Rotational levels of ²³Na²⁰⁹Bi up to J = 80

For the ³Σ⁻ state of ²³Na²⁰⁹Bi, with electron spin ignored, let ρ = r/(3.025 Å) > 0 be the scaled bond length and z = 1 − 1/ρ. At rotational quantum number J, in cm⁻¹,

H_J = 0.08895(−d²/dρ² + J(J + 1)/ρ²) + V, V = 96900z² − 88000z³ − 110000z⁴ + 33000z⁵ + 3500000z⁶.

The constant B = 0.08895 belongs to the reduced mass 20.711 u. V was fitted to CCSD(T)/def2-TZVPP energies from 2.65 to 3.48 Å (rms error 0.7 cm⁻¹ about its unrounded minimum) and made to keep a single well outside that range; the rounded numbers define H_J.

Bound the lowest eigenvalue E(J) for J ≤ 80, and the rotational constant B₀ = 0.08895⟨1/ρ²⟩ of the J = 0 state. All claims are about this model, not about experiment.

Bounds, including the coefficients of linear ones, the range of B₀'s percentage change and any figure marked "at least", are rounded outwards (lower ones down, upper ones up). Gaps and percentages come from the printed numbers.

By Sturm's theorem V ≥ 80820(z − 0.0002)² − 0.02 for all z < 1. The right side is Kratzer's potential, 80820/ρ² − 161607.7/ρ + 80787.66. Its 1/ρ² term joins the centrifugal one, leaving a Coulomb problem at any J. With g = 80820/0.08895 = 908600.337 and n = ½ + √(g + (J + ½)²),

E(J) ≥ 80820·0.9998²·(1 − g/n²) − 0.02.

At J = 0, n = 953.705428 and E ≥ 84.6; at J = 80, n = 957.098446 and E ≥ 655.8. The curve 81000(z − 0.0005)² − 1, also under V and with its own g = 910623.946, gives a lower bound β on the next level when n is raised by 1.

Trial functions ρ^p exp(−bρ) have rational moments. For J = 0 take p = 1041.7 and b = 1040, so that (2083.4 − k)⟨zᵏ⁺¹⟩ = (3.4 − 2k)⟨zᵏ⟩ + k⟨zᵏ⁻¹⟩ and ⟨z⟩ = 0.00163, ⟨z²⟩ = 0.000481312, ⟨z³⟩ = 1.429×10⁻⁶, ⟨z⁴⟩ = 6.92×10⁻⁷, ⟨z⁵⟩ = 1.22×10⁻⁹ and ⟨z⁶⟩ = 1.66×10⁻⁹. The kinetic energy is 0.08895·1040²/2082.4 = 46.2007 and ⟨V⟩ = 46.6392 − 0.1258 − 0.0762 + 4×10⁻⁵ + 0.0058. The sum ε, rounded up below, is an upper bound, and with the variance σ² Temple's lower bound is ε − σ²/(β − ε).

J | Kratzer's bound | p | b | ε | σ² | β | Temple's bound
0 | 84.6 | 1041.7 | 1040 | 92.644 | 5.13 | 252.8 | 92.611
20 | 121.9 | 1042.1 | 1040 | 129.886 | 5.11 | 289.9 | 129.853
40 | 230.0 | 1041.25 | 1038 | 237.902 | 5.12 | 397.6 | 237.869
60 | 408.3 | 1039.2 | 1034 | 416.212 | 5.18 | 575.2 | 416.179
80 | 655.8 | 1037.9 | 1030 | 664.026 | 5.21 | 821.8 | 663.991

At J = 80 the gap between the bounds, relative to the rotational energy 571.4, is 1.4% with Kratzer's curve (200 ms) and 0.0061% with Temple's (60 ms, given β). Mixing in the powers ρ^(p−2) to ρ^(p+2) gives [664.015312, 664.015320], or 1.4×10⁻⁶% (4 ms, given β, p and b), and with ρ^(p−4) to ρ^(p+4) the gap is 1.8×10⁻⁷% (9 ms). Those nine functions give 92.634531 ≤ E(0) ≤ 92.634532, 129.876563 ≤ E(20) ≤ 129.876564, 237.892161 ≤ E(40) ≤ 237.892162, 416.202521 ≤ E(60) ≤ 416.202522 and 664.015318 ≤ E(80) ≤ 664.015319.

H_J is linear in λ = J(J + 1), so E is a minimum of linear functions and concave in λ. It lies above the chord from λ = 0 to 6480, and below the line given by the J = 0 trial function, whose ⟨1/ρ²⟩ is 2080²/(2083.4·2082.4). For all 81 values of J at once,

92.634 + 0.088176λ ≤ E(J) ≤ 92.644 + 0.0887025λ.

At J = 40 (λ = 1640) this reads 237.24264 ≤ E ≤ 238.1161. The chord loses 0.65 there, against 7.9 for Kratzer's curve.

B₀ is the slope at λ = 0, so it lies between the slopes of the chords on either side. The operator is just as well defined for the unphysical λ = ±¼. Thirteen functions give E ≥ 92.6123545629 at λ = −¼, E ≤ 92.6345310336 at 0 and E ≥ 92.6567074939 at ¼, so 0.088705841 ≤ B₀ ≤ 0.088705883. Zero-point motion thus changes the rotational constant of ²³Na²⁰⁹Bi by −0.2745% to −0.2744%. Dunham's first-order estimate, with ω = 2√(0.08895·96900) and a₁ = −88000/96900 − 2, is B + 3B²(1 + a₁)/ω = 0.088706072, too high by at least 1.8×10⁻⁷.

Concavity also makes the rigid rotor E(0) + B₀λ an upper bound. Its certified excess, beside the usual centrifugal estimate (0.08895²/96900)λ², is:

J | excess | estimate
20 | [0.014420, 0.014440] | 0.0144035
40 | [0.219948, 0.220020] | 0.219612
60 | [1.09538, 1.09555] | 1.09378
80 | [3.43306, 3.43334] | 3.42861

At J = 80 the estimate is too low by at least 0.0044.

Gaps and ratios use the printed bounds unless stated. Intermediate decimals and uncertified values are each rounded from full precision.